Weighted clusters for the spin-1/2 Heisenberg model on the pendant-spin octahedral lattice, J = (1, 1)

Spins 1/2 sit on the infinite octahedral lattice with one extra site hanging from every site. Its 3D cell has six sites (A1 to A3, B1 to B3), and A2(−1,0,0) is A2 shifted by (−1,0,0) cells. Each cell's 15 bonds form two symmetry classes:
class 1, J₁ = 1: A1–A2, A1–A2(−1,0,0), A1–A2(0,0,1), A1–A2(−1,0,1), A1–A3, A1–A3(−1,0,0), A1–A3(0,1,0), A1–A3(−1,1,0), A2–A3, A2–A3(0,1,0), A2–A3(0,0,−1), A2–A3(0,1,−1) (making a connected net)
class 2, J₂ = 1: A1–B1, A2–B2, A3–B3 (to the pendant sites, making dimers)
H = Σ J Sᵢ·Sⱼ counts each bond once, with ħ = 1. Bound the ground-state energy per site, e.

Bounds are rounded outwards (lower ones down, upper ones up), and a tiny safety margin can shift even round values. Unless stated otherwise, gaps and percentages come from the printed numbers.

Let c₁, c₂ be the means of ⟨S·S⟩ over each class. Then e = 2c₁ + 0.5 c₂. Adding angular momenta shows 3c₁ + c₂ ≥ −3/2 on a four-arm star (A1, A2, A3, B1, A2(−1,0,0)) and 8c₁ + c₂ ≥ −11/4 on a nine-arm star. Multiplying by 0.4 and 0.1 and summing gives e ≥ −0.8750.

Any state bounds e from above. These repeat a unit along the given cell vectors, perhaps with commuting or disjoint gates on top, so that interval arithmetic can evaluate them on the infinite lattice.
optimized unit | repeated by | e ≤
six unentangled spins | (1,0,0) (0,1,0) (0,0,1) | −0.375 + 10⁻⁶
six spins with 15 commuting gates exp(−iθSᶻSᶻ), one a bond, in local axes | (1,0,0) (0,1,0) (0,0,1) | −0.4820
one 12-site cluster | (1,1,0) (1,0,1) (0,1,1) | −0.4718
one 12-site cluster joined by two 4-site gates | (1,1,0) (1,0,1) (0,1,1) | −0.4871

For Anderson's cluster bound, spread one cell's total couplings, 12 for c₁ and 3 for c₂, over the matching terms in a cluster, to make an operator W. Averaged over its symmetry copies, ⟨W⟩ = 6e in the ground state, so e ≥ λ/6 for its lowest eigenvalue λ. The weights can be tuned, and other terms added with weights that cancel over equivalent places, since neither changes that average. These are six of 46 clusters tried with tuned weights, each the best trade-off of bound and simplicity in its size range, except IV, picked as a weaker contrast:
I, a class-2 bond with three of its eight neighbours: A1, B1, A2(−1,0,0), A3(−1,0,0), A3(−1,1,0)
II, a class-1 bond with six of its 14 neighbours: A1, A2, A3, A3(0,1,0), A1(1,0,0), A2(0,0,1), B1, B2
III, A1 with its nine neighbours: A1, B1, A2, A3, A2(−1,0,0), A2(0,0,1), A3(−1,0,0), A3(0,1,0), A2(−1,0,1), A3(−1,1,0)
IV, a class-1 square with six of its 22 neighbours and two further sites: A1, A2, A1(1,0,0), A2(0,0,1), A3, A3(0,1,0), B3, B3(0,1,0), B1, B2, B1(1,0,0), B2(0,0,1)
V, a class-1 square with nine of its 22 neighbours: A1, A2, A1(1,0,0), A2(0,0,1), B2, A3, A3(0,1,0), B1, B1(1,0,0), A1(0,0,−1), A1(1,0,−1), A3(0,0,−1), A3(0,1,−1)
VI, a class-1 square with eleven of its 22 neighbours: A1, A2, A1(1,0,0), A2(0,0,1), B2, A3, A3(0,1,0), B1, B1(1,0,0), A1(0,0,−1), A1(1,0,−1), A3(0,0,−1), A3(0,1,−1), A2(1,0,0), A2(−1,0,0)

The table has certified lower bounds on e, with the number of free weights in brackets. The gap is from a row's best bound to the best trial state's energy, relative to that energy's magnitude, 0.4871.
cluster | sites | bonds by class | equal weights | tuned weights | added pair terms | added four-site terms | gap | seconds
I | 5 | 5+1 | −0.8542 | −0.6786 (2) | −0.6764 (3) | −0.6563 (4) | 35% | <0.1
II | 8 | 12+2 | −0.7087 | −0.6288 (4) | −0.6233 (7) | −0.6094 (45) | 25% | 0.3
III | 10 | 16+1 | −0.8751 | −0.5864 (1) | none free | none free | 20% | 0.4
IV | 12 | 12+6 | −0.6093 | none free | none free | none free | 25% | 0.1
V | 13 | 20+3 | −0.7249 | −0.5781 (8) | −0.5697 (23) | not run | 17% | 2
VI | 15 | 24+3 | −0.7267 | −0.5774 (10) | −0.5651 (33) | not run | 16% | 32
On VI, tuned weights close 62% of the gap from −0.7267 and added pair terms 5.1%. The 10 sites of III beat the 12 of IV by 0.0229.

Number the sites of V from 1 to 13. Each row's terms share its weight evenly.
for | terms | equal weight | mean in a ground state of that W | tuned weight
c₁ | 1–2, 2–3 | 1.2 | −0.061 | 2.72
c₁ | 1–4, 3–4 | 1.2 | 0.029 | 0.04
c₁ | 1–6, 1–7, 3–6, 3–7 | 2.4 | −0.115 | 1.52
c₁ | 2–6, 2–7 | 1.2 | −0.188 | 2.42
c₁ | 2–10, 2–11 | 1.2 | 0.000 | 2.19
c₁ | 2–12, 2–13 | 1.2 | 0.000 | 2.19
c₁ | 4–6, 4–7 | 1.2 | −0.480 | −0.01
c₁ | 10–12, 10–13, 11–12, 11–13 | 2.4 | −0.500 | 0.93
c₂ | 1–8, 3–9 | 2 | −0.689 | 0.41
c₂ | 2–5 | 1 | −0.655 | 2.59
Equal weights let c₁ be −0.500 on 10–12 but 0.029 on the equivalent 1–4. Tuning gives these two terms the weights 0.23 and 0.020, and both means become −0.158 in a mixture of the tuned W's lowest states. For total Sᶻ = 1/2, 3/2, 5/2, 7/2, 9/2, W's lowest levels are −3.4701, −3.4701, −3.4701, −3.4643, −3.3335, and no other sector goes below the least of them. With these rounded weights, interval Cholesky factorization proves W ≥ −3.4701, so e ≥ −0.5784. The table's −0.5781 comes from a separate certificate, with the weights tuned to seven decimals.

That optimum still tells apart operators that the lattice makes equivalent. Added terms equalize the sets (a) and (b) in turn, each the best of up to four tried, using ten of the 15 further free weights.
set | added terms | mean just before its turn | weight
(a) | S·S on 1–5, 3–5 | 0.125 | 0.455
(a) | S·S on 2–8, 2–9 | 0.105 | −1.386
(a) | S·S on 4–8, 4–9 | 0.117 | −0.174
(a) | S·S on 5–6, 5–7 | 0.130 | 0.445
(a) | S·S on 5–10, 5–11 | 0.133 | 0.837
(a) | S·S on 5–12, 5–13 | 0.133 | 0.837
(a) | S·S on 6–8, 6–9, 7–8, 7–9 | 0.118 | −1.014
(b) | S·S on 1–3 | 0.209 | −0.528
(b) | S·S on 2–4 | 0.212 | −0.141
(b) | S·S on 6–7 | 0.250 | 0.321
(b) | S·S on 10–11 | 0.250 | 0.174
(b) | S·S on 12–13 | 0.250 | 0.174
The ten earlier weights are now 2.279, −0.086, 1.116, 2.951, 2.503, 2.503, 0.037, 0.697, 0.533, 2.467. With this rounding, W ≥ −3.4194, so e ≥ −0.5699, a gain of 0.0085. With unrounded weights, the two steps bring 59% and 41% of the gain. The table's −0.5697 comes from a separate certificate, with all 23 free weights tuned to seven decimals.

The best lower bound is the table's entry for VI with added pair terms, whose certificate isn't printed. So −0.5651 ≤ e ≤ −0.4871, which is 0.1121 to 0.1901 below the unentangled state's −0.375.
uncertified mean | optimum of cluster VI | best trial state | difference × coefficient in e
c₁ | −0.1565 | −0.1187 | 0.0756
c₂ | −0.5039 | −0.4994 | 0.0023
The last column adds up to 0.0779, which differs from cluster VI's gap of 0.0780 owing to rounding.

Retuning cluster V, without added terms, at other values of J₂ gives these bounds, beside its uncertified means:
J₂ | e ≥ | c₁ | c₂
0.25 | −0.4262 | −0.20 | −0.26
0.5 | −0.4655 | −0.19 | −0.36
0.75 | −0.5168 | −0.17 | −0.45
1.25 | −0.6468 | −0.14 | −0.57
1.5 | −0.7206 | −0.13 | −0.61
2 | −0.8784 | −0.11 | −0.65
Used as a trial state at another J₂, the original ground state has energy e + (0.5 c₂)(J₂ − 1), which can't be below that row's bound. Since e ≤ −0.4871, J₂ = 0.25 gives c₂ ≤ (−0.4262 + 0.4871)/(−0.375) ≤ −0.162.